Casimir inequalities for the spin-(½, 5/2) Heisenberg chain

Each cell n ∈ ℤ has spins aₙ and bₙ of lengths ½ and 5/2 (ħ = 1), and

H = Σₙ [aₙ·bₙ + bₙ·aₙ₊₁].

Bound the ground-state energy per cell, e, in exact rationals by adding angular momenta.

Bounds and percentage ranges are rounded outwards (lower ends down, upper ends up), but a fraction's decimal after ≈ is rounded to the nearest. The gap and percentages come from the printed bounds.

Averaged over n, let x = ⟨aₙ·bₙ + bₙ·aₙ₊₁⟩/2, so that e = 2x. A block here is two groups of spins, with one coupling inside each and one between them. The pairs in a group of total length A add up to [A(A + 1) − Σs(s + 1)]/2, and groups of lengths A ≥ B have a scalar product in [−B(A + 1), AB]. A block's lowest level, averaged over its images under the lattice's symmetries, is a linear inequality on the means, and a linear program combines these.

Single bonds give x ≥ −7/4, so e ≥ −7/2 = −3.5.

Blocks of three spins:
- a₂·(b₁ + b₂) ≥ −½×(5 + 1), so x ≥ −3/2 (the last optimum had −7/4).
Then e = 2x ≥ −3. An optimal point is x = −3/2. Such blocks of four, five or six gain nothing in x alone.

All two-group blocks of up to six among seven consecutive spins (ordered a₁, b₁, a₂, …), with 9 unknowns, stay at −3.

From above, take products of blocks in which two groups at full length are coupled to their least total spin. The projection theorem gives the moments, and a bond between blocks has their product. Periods of 1, 2, 3 and 4 cells were searched.
- Single spins, repeated every cell: point a₁ up and b₁ down. Then x = −5/4, so e ≤ −5/2 = −2.5.
- Pairs, repeated every cell: couple b₁ with a₁ to total spin 2, pointing up, so that ⟨a₁·b₁⟩ = −7/4, ⟨bᶻ₁⟩ = 7/3 and ⟨aᶻ₁⟩ = −1/3. Then x = (−7/4 − 7/9)/2 = −91/72, so e ≤ −91/36 ≈ −2.5278.
- Up to five spins, repeated every two cells: couple b₁ + b₂ (spin 5) with a₁ + a₂ (spin 1) to total spin 4, pointing up, so that, for example, ⟨a₁·b₁⟩ = −3/2, ⟨bᶻ₁⟩ = 12/5 and ⟨aᶻ₁⟩ = −2/5. Then x = (−3×3/2 − 24/25)/4 = −273/200, so e ≤ −273/100 = −2.73.

Numerically, locally translation-invariant density matrices on 7 spins certify e ≥ −2.97896 (5 s for the best cluster tried), and a matrix-product state of bond dimension 16 certifies e ≤ −2.97876 (0.7 s). The gap between the rational bounds −3 and −273/100 is 0.270, about 9.1% of |e| ≈ 2.97876. By the numerical bounds, the rational lower bound's own error is 7 to 8% of that gap.

The matrix-product state has x = −1.489 (uncertified).